N-representability conditions beyond T1 and T2: 7 electrons in 7 orbitals of CoAl⁺ at 5.25 Å

CoAl⁺, with its nuclei 5.25 Å apart along z. We keep 7 electrons in 7 localized ROHF/def2-SVP orbitals of the quartet, and freeze the other 32. Filled in the mean field: 1 = s(Al), 2 = dxy(Co). Half filled: 3 = σ(Co–Al), 4 = dxz(Co), 5 = d(Co). Empty: 6 = px(Al), 7 = σ*(Co–Al).

H = Σ h_pq E_pq + ½ Σ (pq|rs)(E_pq E_rs − δ_qr E_ps), where E_pq = a_p†a_q + b_p†b_q, and a and b annihilate up and down electrons. Our bounds are for this finite model, defined by these rounded integrals, with h_pq = h_qp, (pq|rs) = (qp|rs) = (rs|pq) and all others zero. All energies are in millihartree.
h11 = −1526, h22 = −3588, h33 = −1683, h44 = −3533, h55 = −3585, h66 = −1258, h77 = −1490, h13 = −40, h17 = 64, h35 = −10, h37 = −271, h46 = 5, h57 = −9
(11|11) = 365, (11|22) = 100, (11|33) = 160, (11|44) = 101, (11|55) = 100, (11|66) = 320, (11|77) = 258, (22|22) = 910, (22|33) = 266, (22|44) = 848, (22|55) = 869, (22|66) = 98, (22|77) = 185, (33|33) = 201, (33|44) = 267, (33|55) = 266, (33|66) = 148, (33|77) = 179, (44|44) = 927, (44|55) = 846, (44|66) = 99, (44|77) = 185, (55|55) = 927, (55|66) = 98, (55|77) = 185, (66|66) = 312, (66|77) = 226, (77|77) = 226
(13|13) = 16, (16|16) = 68, (17|17) = 49, (23|23) = 4, (24|24) = 35, (25|25) = 24, (27|27) = 2, (34|34) = 4, (35|35) = 4, (36|36) = 5, (37|37) = 67, (45|45) = 41, (47|47) = 2, (57|57) = 2, (67|67) = 13
(11|13) = −8, (11|17) = −2, (11|35) = 1, (11|37) = −91, (22|13) = 10, (22|17) = −12, (22|35) = 2, (22|37) = 109, (22|46) = −2, (22|57) = 3, (33|13) = 8, (33|17) = −12, (33|35) = 1, (33|37) = 24, (33|57) = 1, (44|13) = 10, (44|17) = −12, (44|35) = 4, (44|37) = 108, (44|46) = −2, (44|57) = 4, (55|13) = 10, (55|17) = −12, (55|35) = 1, (55|37) = 109, (55|46) = −2, (55|57) = 3, (66|13) = −6, (66|17) = −2, (66|35) = 1, (66|37) = −74, (77|13) = −1, (77|17) = −5, (77|35) = 1, (77|37) = −39
(13|17) = −28, (13|37) = 6, (16|36) = −1, (16|67) = −1, (17|37) = −4, (23|25) = −1, (23|27) = 3, (34|45) = 2, (34|47) = 3, (35|57) = 3, (36|67) = −7, (45|47) = 1

We want a narrow window on the energy E of the lowest quartet. What should we reach for if even the three-index conditions T1 and T2 aren't enough? The variational 2-RDM (two-electron reduced density matrix) lower bound, or bootstrap, is a semidefinite program. Its unknowns are the one- and two-body moments (expectation values), and it minimizes ⟨H⟩ under conditions that the true state meets. The moments that it finds, the minimizer, need not be those of any state. They can be taken real, and averaged over spin rotations and the changes of orbitals' signs that leave H unchanged. For an open shell, averaging over rotations makes the program smaller but the bound weaker. We start with the sum rules ⟨N⟩ = 7, ⟨E_pq N⟩ = 7⟨E_pq⟩ and ⟨S²⟩ = 15/4, and with ⟨O†O⟩ ≥ 0 for every O that removes two electrons (the P condition), adds two (Q) or moves one (G). Once we have added the three-index conditions, we set a target for the gap. At each step we try several further conditions, and keep the cheapest that meets the target, or else the cheapest that gains at least two thirds as much as the best.

For orbital 1, say, n1 = E11, m1 = 2 − n1, q1 = n1 − 1, S1 is its spin, and z1 and s1 project on zero and single occupation. A configuration lists the number of electrons in each orbital. The upper bound comes from a trial state, here the lowest quartet eigenvector, at −11431.081. Its main configurations, with their weights rounded down, are 2211100 96.6%, 0211120 1.9%, 0211102 0.84%, 0221101 0.32%, 2201101 0.13%, 1211101 0.07%. Numbers are computed in floating point unless they are called proved. Proved bounds are rounded outwards. Unproved energies and gains can be off by 1 in their last digit, as we round them so that they add up. Working uses the printed numbers, an expectation value given without working uses the unrounded moments, and a 0 may be a small number rounded.

P, Q and G give −11476.201, which leaves a gap of 45.120. We show a few of the moments, rounded, in units of 10⁻³. We mostly pick ones that differ a lot from the trial state's, or that a test below depends on.
moment | meaning | trial state | minimizer
m2 | holes in dxy(Co) | 0 | 467
n7 | electrons in σ*(Co–Al) | 23 | 310
z1 | s(Al) empty | 31 | 50
m2q4 | holes in dxy(Co) times excess electrons in dxz(Co) | 0 | 99
m2q5 | holes in dxy(Co) times excess electrons in d(Co) | 0 | 182
S1·S6 | spin correlation of s(Al) and px(Al) | 0 | 13
E73 | an electron from σ(Co–Al) to σ*(Co–Al) | 30 | 260
Against the trial state, the minimizer changes the terms of H that move no electrons by +19.79. Among the others, it saves most on moving an electron from σ(Co–Al) to σ*(Co–Al) (−48.17).

Erdahl's T1 condition is ⟨O†O + OO†⟩ ≥ 0 for any sum O of products of three annihilators. The three-body terms cancel. T2 is like T1, but for products of a creator followed by two annihilators. The negative eigenvalues of the whole T1 matrix, over spin orbitals, add up to −826 in those units, with most weight on products of the orbitals 167 (17%), 147 (7%), 337 (6%) and 136 (5%). Those of T2 add up to −2025, led by 7†47 (8%), 7†57 (7%), 7†37 (5%) and 1†14 (4%).

To find the numbered tests, we scan thousands of simple inequalities at the minimizer, and pick a few that it breaks, favouring short ones with a large estimated gain.

(1) X = m2 − q4 − q5, or 4 less the electrons in dxy(Co), dxz(Co) and d(Co), takes integer values, so X² ≥ X.
⟨X⟩ = ⟨m2 − q4 − q5⟩ = 467 − 30 − 86 = 351
⟨X²⟩ = ⟨2 + m2 + 2 z2 − s4 − s5 − 2 m2q4 − 2 m2q5 + 2 q4q5⟩ = 2000 + 467 + 2(0) − 970 − 912 − 2(99) − 2(182) + 2(51) = 125
⟨½X(X − 1)⟩ = ½(125) − ½(351) = −113, which is impossible. The trial state gives 0.

(2) The spin of px(Al) can couple to s(Al) only while that holds one electron, and S1·S6 is −¾ in a singlet and ¼ in a triplet. So S1·S6 ≤ ¼ s1.
⟨¼ s1 − S1·S6⟩ = ¼(4) − 13 = −12, which is impossible. The trial state gives 0.3.

T2′ extends T2 by letting each of its two squares add its own single annihilators, on any of the same orbitals, to O.
Adding all of T1, which costs 6958, leaves 25.808. Adding all of T2′ as well, which costs 74781, leaves 24.753.

Step 1. Together they give −11455.834, which leaves a gap of 24.753. We set a target of 1.
moment | meaning | trial state | minimizer
m2 | holes in dxy(Co) | 0 | 537
s3 | σ(Co–Al) singly occupied | 995 | 742
m2q4 | holes in dxy(Co) times excess electrons in dxz(Co) | 0 | 8
m2q5 | holes in dxy(Co) times excess electrons in d(Co) | 0 | 318
E73 | an electron from σ(Co–Al) to σ*(Co–Al) | 30 | 215
Against the trial state, the minimizer changes the terms of H that move no electrons by +16.53. Among the others, it saves most on moving an electron from σ(Co–Al) to σ*(Co–Al) (−32.36).

(3) X = m2 − q4 − q5, or 4 less the electrons in dxy(Co), dxz(Co) and d(Co), takes integer values, so X² ≥ X.
⟨X⟩ = ⟨m2 − q4 − q5⟩ = 537 − 4 − 213 = 320
⟨X²⟩ = ⟨2 + m2 + 2 z2 − s4 − s5 − 2 m2q4 − 2 m2q5 + 2 q4q5⟩ = 2000 + 537 + 2(0) − 996 − 787 − 2(8) − 2(318) + 2(3) = 108
⟨½X(X − 1)⟩ = ½(108) − ½(320) = −106, which is impossible. The trial state gives 0.

(4) Let F be the part of H on dxy(Co), d(Co) and σ*(Co–Al), with the mean field of electrons outside (2 in orbital 1, 1 in orbital 3, 1 in orbital 4), which makes h22 = −2293.5, h55 = −2295.5, h77 = −693.5, h25 = 0, h27 = 0 and h57 = −4.5.
Diagonalizing it for each number of electrons and spin that can occur there, and rounding down to eighths, shows that F is at least: (0, 0) 0, (1, ½) −2295.625, (2, 0) −3696.125, (2, 1) −3744.125, (3, ½) −4258.625, (3, 3/2) −4071.5, (4, 0) −4397.125, (4, 1) −4401, (5, ½) −4315.625, (6, 0) −3602.
With X = n2 + n5 + n7 − 3 and T = S2 + S5 + S7, it follows that F ≥ L = −4305.125 − 328 X + 108 X² + 62 T². This is a subsystem constraint.
As plain numbers, the minimizer has ⟨F⟩ = −4217.64, ⟨X⟩ = −0.0803, ⟨X²⟩ = 0.2746 and ⟨T²⟩ = 1.2122, so ⟨F − L⟩ = −4217.64 + 4305.125 + 328(−0.0803) − 108(0.2746) − 62(1.2122) ≈ −43.67, which is impossible. The trial state gives 1.58.

We can ask that a few orbitals have a positive reduced density matrix, with only the electron numbers and spins that the other orbitals can complete. Its higher moments are new unknowns, shared with any other condition on those orbitals. Three-positivity is ⟨O†O⟩ ≥ 0 for every O with terms of degree one and three, with the three-body moments as new unknowns.
A condition's cost is its number of Lagrange multipliers: one for an equation or inequality, and r(r + 1)/2 for each spin block with r rows, which makes 3724 for P, Q and G. Its least eigenvalue is that of its matrix at the current minimizer, in the moments' units, with a row for each distinct product of operators. Its gain is the rise in the bound when we add it and solve again. A density matrix has a row for each allowed state. Higher moments are chosen to make the least eigenvalue as large as possible, even where kept conditions share them.
To search for good orbitals for a type and size of condition, we find its least eigenvalue on up to 20 sets, and try those where it is lowest. Other candidates may just take the orbitals of a numbered test.
condition | cost | least eigenvalue | gain
(3) for every choice of orbitals | 35 | – | 23.476
density matrix of {1,2,5} | 103 | −3.7 | 7.723
density matrix of {2,5,7} | 103 | −3.7 | 7.713
density matrix of {2,3,5,7} | 813 | −1.2 | 8.688
density matrix of {2,4,5,6} | 813 | −1.2 | 23.598
density matrix of {2,5,6,7} | 813 | −1.2 | 7.724
three-positivity on {2,4,5,7} | 5732 | −6.6 | 5.949
three-positivity on {1,2,3,4,7} | 21330 | −6.7 | 0.769
three-positivity on {2,4,5,6,7} | 21330 | −6.6 | 6.019
We keep (3) for every choice of orbitals, and the gap falls to 1.277.

Step 2. The unit is now 10⁻⁴.
moment | meaning | trial state | minimizer
n7 | electrons in σ*(Co–Al) | 227 | 1069
s3 | σ(Co–Al) singly occupied | 9951 | 9040
z2 | dxy(Co) empty | 0 | 4
m2q4 | holes in dxy(Co) times excess electrons in dxz(Co) | 0 | 112
E73 | an electron from σ(Co–Al) to σ*(Co–Al) | 302 | 294

(5) X = m2 − q4, or 3 less the electrons in dxy(Co) and dxz(Co), takes integer values, so X² ≥ X.
⟨X⟩ = ⟨m2 − q4⟩ = 409 − 66 = 343
⟨X²⟩ = ⟨1 + m2 + 2 z2 − s4 − 2 m2q4⟩ = 10000 + 409 + 2(4) − 9933 − 2(112) = 260
⟨½X(X − 1)⟩ = ½(260) − ½(343) = −41.5, which is impossible. The trial state gives 0.2.

The Brillouin conditions are ⟨[H, E_pq]⟩ = 0, which holds in any eigenstate.
condition | cost | least eigenvalue | gain
Brillouin conditions | 21 | – | 0.007
(5) for every choice of orbitals | 21 | – | 0.113
density matrix of {2,4,7} | 103 | −1.5 | 0.112
density matrix of {1,3,6,7} | 813 | −2.3 | 1.260
density matrix of {2,3,4,7} | 813 | −1.3 | 0.240
density matrix of {2,3,5,7} | 813 | −1.9 | 0.649
density matrix of {2,4,5,6} | 813 | −0.47 | 0.122
three-positivity on {1,3,6,7} | 5732 | −22 | 1.248
three-positivity on {1,3,4,5,7} | 21330 | −22 | 0.443
three-positivity on {1,3,4,6,7} | 21330 | −22 | 1.252
The last addition has cut the gain of the density matrix of {2,4,5,6} from 23.598 to 0.122. We keep the density matrix of {1,3,6,7}, and the gap falls to 0.017.

These two additions cost 848, and meet the target. Leaving out each addition in turn would lose 0.000 and 1.260. So (3) for every choice of orbitals, the costliest that the target can spare, could now be dropped, which would save 35 and leave a gap of 0.017. With our additions but without T2′, the gap would be 0.078.

For the member of the multiplet with Sz = S, which S₊ annihilates, instead of the average over rotations, P, Q and G alone would cost 10675 and leave an energy gap of 24.568.

For the conditions that we kept, the Lagrange multipliers write H as a constant plus terms with nonnegative expectation values (a sum-of-squares certificate, too long to print). Rounding them and the trial state, checking in exact arithmetic and rounding the result outwards proves −11431.099 ≤ E ≤ −11431.081.
Evaluating the certificate in the trial state shows where the remaining gap is, rounded so as to add up: 0.003 in Q, 0.008 in all of T2′ and 0.006 in the density matrix of {1,3,6,7}. The other conditions have under 0.001 each.